Closed-form bounds for a benzenoid C₃₄H₂₀ hydrocarbon of eight rings in the Hubbard model

The molecule is C₃₄H₂₀, with the SMILES c1ccc2cc3cc4c(ccc5c6cc7ccccc7cc6c6ccccc6c45)cc3cc2c1. Its 34 carbons, numbered in that order, have one π orbital each, and the 41 bonds are 1–2–…–29, 30–31–32–33–34, 1–34, 4–33, 6–31, 8–29, 9–30, 12–29, 13–22, 15–20 and 23–28. The Hamiltonian is H = −t Σ hᵢⱼ + U Σ nᵢ↑nᵢ↓, where hᵢⱼ = Σσ (c†ᵢσ cⱼσ + h.c.) hops along a bond. Here t = 1 and U = 6, so energies are in units of t.

We bracket E₀, the lowest energy of this finite lattice model with 34 π electrons, from the bond graph and its spectrum. Working figures are rounded, while bounds come from interval arithmetic.

Bounds are rounded outwards (lower ones down, upper ones up), and working figures to the nearest. Gaps and percentages come from the printed bounds.

The graph is bipartite, with the 17 atoms 1, 3, 5, 7, 9, 11, 13, 15, 17, 19, 21, 23, 25, 27, 29, 31 and 33 on one sublattice and 17 on the other, so by Lieb's theorem the ground state has spin 0. Its adjacency matrix A has no zero eigenvalues, and the eigenvalues are ±x, where y = x² solves y¹⁷ − 41y¹⁶ + 758y¹⁵ − … − 1156 = 0. So x = 2.60412, 2.42527, 2.24342, 2.09513, 1.86059, 1.69586, 1.50427, 1.41421, 1.31777, 1.26489, 1.16723, 1.06446, 1, 0.78132, 0.72296, 0.51908 and 0.28100. Dropping the repulsion gives E₀ ≥ −2Σx ≥ −47.924.

At half filling the repulsion equals 3Σ(nᵢ − 1)². Give each atom all of its repulsion and half of each hop. Its d neighbours act as one orbital with hopping √d/2, so that star's lowest energy is 1.5 − √(2.25 + d). With 20 of degree 2 and 14 of degree 3, E₀ ≥ −20×0.5616 − 14×0.7913 = −22.3102.

Langer and Mattis's bound splits H − 51 by spin, into two copies of Tσ + 1.5Σsᵢ(nᵢσ − ½), where Tσ is one spin's hopping and sᵢ = 2nᵢ,−σ − 1 = ±1 is conserved. With s the diagonal matrix of those signs, each is at least −½tr√(A² + 2.25 − 1.5(As + sA)). Changing sign on one sublattice reverses only the last term, so by concavity it can be dropped:
E₀ ≥ 51 − tr√(A² + 2.25) ≈ 51 − 2(3.0052 + 2.8517 + 2.6987 + 2.5767 + 2.3899 + 2.2641 + 2.1243 + 2.0616 + 1.9966 + 1.9621 + 1.9006 + 1.8393 + 1.8028 + 1.6913 + 1.6651 + 1.5873 + 1.5261) = −20.8868, and the certified bound is E₀ ≥ −20.887.

For upper bounds, let the two spins fill the negative levels of −A with opposite staggered potentials ±Δ. At Δ = 2.6, with ω = √(x² + Δ²), each eigenvalue ±x contributes −x²/ω to the hopping energy and Δ/ω to the total staggered moment.

x | eigenvalues | ω | x²/ω | Δ/ω
2.60412 | 2 | 3.6799 | 1.8428 | 0.7065
2.42527 | 2 | 3.5555 | 1.6543 | 0.7313
2.24342 | 2 | 3.4341 | 1.4656 | 0.7571
2.09513 | 2 | 3.3391 | 1.3146 | 0.7787
1.86059 | 2 | 3.1972 | 1.0828 | 0.8132
1.69586 | 2 | 3.1042 | 0.9265 | 0.8376
1.50427 | 2 | 3.0038 | 0.7533 | 0.8656
1.41421 | 2 | 2.9597 | 0.6757 | 0.8785
1.31777 | 2 | 2.9149 | 0.5957 | 0.8920
1.26489 | 2 | 2.8914 | 0.5533 | 0.8992
1.16723 | 2 | 2.8500 | 0.4780 | 0.9123
1.06446 | 2 | 2.8095 | 0.4033 | 0.9254
1.00000 | 2 | 2.7857 | 0.3590 | 0.9333
0.78132 | 2 | 2.7149 | 0.2249 | 0.9577
0.72296 | 2 | 2.6986 | 0.1937 | 0.9635
0.51908 | 2 | 2.6513 | 0.1016 | 0.9807
0.28100 | 2 | 2.6151 | 0.0302 | 0.9942

The hopping energy is −25.3106, and the moment per atom is m = 0.87216. Each atom's double occupancy is (1 − mᵢ²)/4, and uneven moments only lower the total, so this spin-density wave's repulsion is at most 51(1 − m²) ≈ 12.2062, and E₀ ≤ −13.104. A self-consistent unrestricted determinant reaches −13.130, with |n↑ − n↓| = 0.89 (1, 2, 3, 5, 7, 10, 11, 14, 16, 17, 18, 19, 21, 24, 25, 26, 27, 30, 32, 34), 0.85 (29) and 0.84 (4, 6, 8, 9, 12, 13, 15, 20, 22, 23, 28, 31, 33) on the atoms in brackets.

A product of singlets puts the six-electron ground state on the hexagons {1, 2, 3, 4, 33, 34}, {6, 7, 8, 9, 30, 31}, {13, 14, 15, 20, 21, 22} and {23, 24, 25, 26, 27, 28} (at most −2.6485 each) and the two-electron one on 10–11, 12–29, 16–17 and 18–19 (3 − √13 = −0.6056 each), and leaves one electron on each of atoms 5 and 32. The other 13 bonds average to zero, so E₀ ≤ −13.016.

With the unrestricted determinant, −20.887 ≤ E₀ ≤ −13.130, a gap of 59% of that state's binding energy from separate atoms. The ground state is also a trial state at any other U′, with energy E₀ + (U′ − 6)D, where D = Σ⟨nᵢ↑nᵢ↓⟩. Langer and Mattis's bound is −34.590 at U′ = 2 and −7.900 at U′ = 20, so (−7.900 + 13.130)/14 ≤ D ≤ (−13.130 + 34.590)/4. The mean double occupancy D/34 therefore lies between 0.010 and 0.158.